The vertical singlet–triplet gap of 6-thioguanine, by partitioning

6-Thioguanine, C₅H₅N₅S, has the SMILES Nc1nc2[nH]cnc2c(=S)[nH]1, whose order numbers its heavy atoms. It is held planar, with these (y, z) in Å: N1 (0.41, −2.87), C2 (0.15, −1.53), N3 (1.15, −0.68), C4 (0.72, 0.60), N5 (1.51, 1.72), C6 (0.66, 2.81), N7 (−0.60, 2.47), C8 (−0.60, 1.09), C9 (−1.67, 0.17), S10 (−3.28, 0.41), N11 (−1.17, −1.16), H on N1 (1.38, −3.15), H on N1 (−0.31, −3.57). The other hydrogens lie on the outer bisectors, with N–H = 1.01 Å and C–H = 1.09 Å. Ĥ is the Coulomb Hamiltonian of 8 of its 14 valence π electrons (78 electrons in all are frozen) in 8 orbitals: π₄² π₅² π₆² π₇² of Hartree–Fock (RHF) in 6-31G, and the 4 virtual π combinations closest to the STO-3G space. Its rounded integrals define a finite-basis problem, not the continuum one. Energies are in mEh, with totals counted from E(RHF) = −861.779 Eh. The Fock levels are π₄ −458 (37% on N1), π₅ −421 (34% on N5), π₆ −370 (29% on S10), π₇ −284 (41% on S10), π₈ 148 (39% on C9), π₉ 187 (40% on C2), π₁₀ 276 (34% on C6) and π₁₁ 390 (28% on C8). Percentages are uncertified weights of orbitals on atoms and, below, of vectors in excitations i → a of the RHF determinant (only the largest are listed). The active orbitals are then relaxed to minimize the mean energy of the two states below (CASSCF), and keep their names.

Bound G = E(triplet) − E(singlet) between the lowest states of each spin in these orbitals (labels in Cs), from growing sets of perturbatively selected configurations. Bounds are rounded outwards. Widths are taken from the printed bounds; other table entries, intermediate steps and diagnostics use unrounded values.

As an exception, the bounds on G come from the printed bounds on the two energies. The Ritz bound U is rounded up.

Each set starts from the heaviest configuration in its spin's lowest state, as found by an untimed diagonalization. The kept configurations give a Ritz bound U, with residual r. Replacing Ĥ's block among the others by anything smaller gives a lower bound, as a small Schur complement. Two choices are a flat floor q, and a scaled diagonal U + κ(D − U), with D each configuration's mean energy. The best q and κ are found from that whole block, and proved by Cholesky factorizations. For small r, the scaled bound is usually about U − e₂/κ, where e₂ = Σr²/(D − U) is the second-order correction.

The singlet (1764 ¹A′ states) starts from RHF's occupations. Its largest second-order terms are 4.85 (π₇² → π₈²), 2.68 (π₆² → π₈²) and 2.23 (π₄ π₇ → π₉ π₁₀). With a residual norm of 208.33 and q = 132, the flat bound is 66.62 − √(65.38² + 208.33²) ≈ −151.8.
kept | ms | U | ‖r‖ | q | flat bound | e₂ | κ | scaled bound | state that limits κ
1 | 3500 | 1.3 | 208 | 132 | −151.8 | 52.1 | 0.34 | −107.8 | 39% π₇ → π₈
7 | 6200 | −9.0 | 194 | 137 | −145.7 | 41.0 | 0.36 | −99.3 | 32% π₇ → π₈
28 | 3300 | −31.2 | 141 | 140 | −115.7 | 20.8 | 0.40 | −78.9 | 31% π₇ → π₈
107 | 7300 | −50.0 | 71.8 | 275 | −69.5 | 3.83 | 0.53 | −58.1 | 3.3% π₆² π₇ → π₉² π₁₀
312 | 1600 | −52.9 | 46.5 | 368 | −59.2 | 1.35 | 0.57 | −55.6 | 5.9% π₆² π₇ → π₉² π₁₀
797 | 3700 | −54.21 | 19.6 | 461 | −55.07 | 0.216 | 0.67 | −54.57 | 10% π₆² π₇ → π₉² π₁₀
With 312 kept, the scaled bound is 1.1 under the uncertified −54.455, and the flat one 4.7. Plain U − e₂ is no bound: with 1 kept it gives −50.8, above that −54.455.

The triplet (2352 ³A′ states) starts from π₇ → π₈. Left outside is a state that is 53% π₇ → π₉, too low for a useful κ. With a residual norm of 195.31 and q = 136, the flat bound is 135.44 − √(0.56² + 195.31²) ≈ −59.9.
kept | ms | U | ‖r‖ | q | flat bound | e₂ | κ | scaled bound | state that limits κ
1 | 7000 | 134.9 | 195 | 136 | −59.9 | – | – | – | 53% π₇ → π₉
7 | 13000 | 120.8 | 190 | 211 | −34.8 | 43.5 | 0.29 | 13.7 | 31% π₆ → π₁₀
35 | 7700 | 108.3 | 170 | 216 | −26.2 | 32.5 | 0.32 | 25.4 | 32% π₆ → π₁₀
136 | 6900 | 88.0 | 117 | 275 | 16.8 | 14.3 | 0.43 | 53.5 | 11% π₇² → π₈ π₁₀
401 | 5500 | 75.3 | 65.3 | 524 | 64.0 | 3.12 | 0.54 | 68.8 | 3.8% π₅ π₆ π₇ → π₉² π₁₀
1066 | 8800 | 72.5 | 31.7 | 585 | 70.1 | 0.644 | 0.66 | 71.3 | 2.5% π₄ π₅ π₆² → π₈² π₉ π₁₀
With 401 kept, the scaled bound is 2.9 under the uncertified 71.700, and the flat one 7.7. Plain U − e₂ is no bound: with 7 kept it gives 77.3, above that 71.700. Ignoring the signs outside the kept 401, as Gershgorin's discs do, would cut κ from 0.54 to −1.27.

Row by row, with the better lower bound, G lies in [−61.2, 242.7], [22.7, 220.1], [56.6, 187.2], [103.5, 146.1], [121.7, 130.9] and [125.51, 127.07]. The last is [3.415, 3.458] eV, with a width of 1.2% of the uncertified |G| = 126.2 mEh. In this space the singlet is lower, as row 2 is the first to show.